A strict-correlation bound on the ground state of five electrons hopping on 8 sites of a square lattice

A finite lattice model has five spin-½ electrons, at most two per site. The sites are A (0,0), B (1,0), C (2,0), D (0,1), E (1,1), F (2,1), G (0,2), H (1,2):

  A B C
  D E F
  G H

The Coulomb pair energy 36/r is rounded to w = 36, 25, 18, 16, 13 at squared distances r² = 1, 2, 4, 5, 8. A pair on one site has w = 110. A uniform field, adding 11 per unit of the first coordinate, gives the rounded site energies v = A 0, B 11, C 22, D 0, E 11, F 22, G 0, H 11. With n_i counting the particles on site i, the Hamiltonian is Ĥ = T + Σ v_i n_i + W, where W is the total repulsion and T hops with amplitude −t = −10 along the bonds AB, AD, BC, BE, CF, DE, DG, EF, EH, GH. E₀ is its lowest eigenvalue.

Bounds are rounded outwards (lower ones down, upper ones up). Gaps come from the printed numbers.

The pair energies are
    A   B   C   D   E   F   G   H
A 110  36  18  36  25  16  18  16
B     110  36  25  36  25  16  18
C         110  16  25  36  13  16
D             110  36  18  36  25
E                 110  36  25  36
F                     110  16  25
G                         110  36
H                             110

Upper bounds. Without hopping, the best configuration (list of occupied sites) is ACDGH, with repulsion 18 + 36 + 18 + 16 + 16 + 13 + 16 + 36 + 25 + 36 = 230 and site energy 33, so E₀ ≤ 263. A trial vector from diagonalizing 1568 states of least |S_z| gives E₀ ≤ 217.59, with ⟨n⟩ = A 0.91, B 0.50, C 0.68, D 0.41, E 0.29, F 0.59, G 0.89, H 0.73. Gaps are relative to the 45.41 that hopping gains.

Lower bounds. For any potential u, Ĥ = (T + Σ (v_i + u_i) n_i) + (W − Σ u_i n_i). The first part describes free fermions, and is at least the sum of its lowest filled levels, which are rounded down here. The second is classical, and is at least its minimum over the 504 configurations.
1. Take u = 0. The filled levels sum to −2·20.71 − 2·6.58 − 1.10 = −55.68. The classical minimum is 210, at ACFGH. So E₀ ≥ 154.32 (gap 139%).
2. Take u = −v, which leaves bare hopping. The filled levels sum to −2·26.77 − 2·14.15 − 9.16 = −91.00. The classical minimum is 230 + 33 = 263, at ACDGH. So E₀ ≥ 172.00 (gap 100%).
3. Take the mean field of the trial occupations, Σ_{j≠i} w_ij ⟨n_j⟩ + 55⟨n_i⟩, rounded and shifted: u = (9, 18, 0, 20, 28, 4, 10, 12). The filled levels sum to −2·5.58 + 2·4.03 + 9.70 = 6.60. The classical minimum is 222 − 53 = 169, at ABFGH (tied with ACEGH). So E₀ ≥ 175.60 (gap 92%).
4. Maximize over u, which is Kohn–Sham theory with the strictly correlated functional, and round: u = (15, 20, 1, 27, 25, 0, 15, 7). The filled levels sum to −2·2.36 + 2·6.65 + 10.51 = 19.09. The classical minimum is 223 − 58 = 165, at ABCGH (tied with ABDFG, ABFGH, ACDEG, ACDFG, ACDGH and ACEGH). So E₀ ≥ 184.09 (gap 74%).

Before u is rounded, mixtures of the free ground states and of the classical minima share one density, A 1.00, B 0.42, C 0.58, D 0.42, E 0.29, F 0.57, G 1.00, H 0.73 (uncertified; rounding makes them total 5.01). The determinant of the filled levels is itself a trial state, with energy at most 254.6. The gap of 33.50 has two sources: the trial vector lies 18.40 above step 4's sum of levels and 15.10 above its classical minimum. Eight of the vector's likeliest configurations are
configuration | repulsion W | Σu | W − Σu above its minimum | probability
ABFGH | 222 | 57 | 0 | 0.115
ACFGH | 210 | 38 | 7 | 0.106
ABCGH | 223 | 58 | 0 | 0.092
ACEGH | 228 | 63 | 0 | 0.073
ACDFG | 223 | 58 | 0 | 0.051
ACDFH | 222 | 50 | 7 | 0.039
ABDFG | 242 | 77 | 0 | 0.033
ABDFH | 240 | 69 | 6 | 0.030

Changing the hopping, with u optimized anew and each gap relative to that hopping's gain:
t | E₀ ≥, with u = 0 | E₀ ≥, best u | E₀ ≤ | gap
1 | 208.1 | 256.90 | 262.50 | 1120%
2 | 205.3 | 249.51 | 260.73 | 494%
8 | 170.1 | 200.89 | 230.76 | 93%
10 | 154.3 | 184.09 | 217.59 | 74%
20 | 69.2 | 97.77 | 141.97 | 37%
80 | −471.8 | −440.66 | −382.86 | 8.9%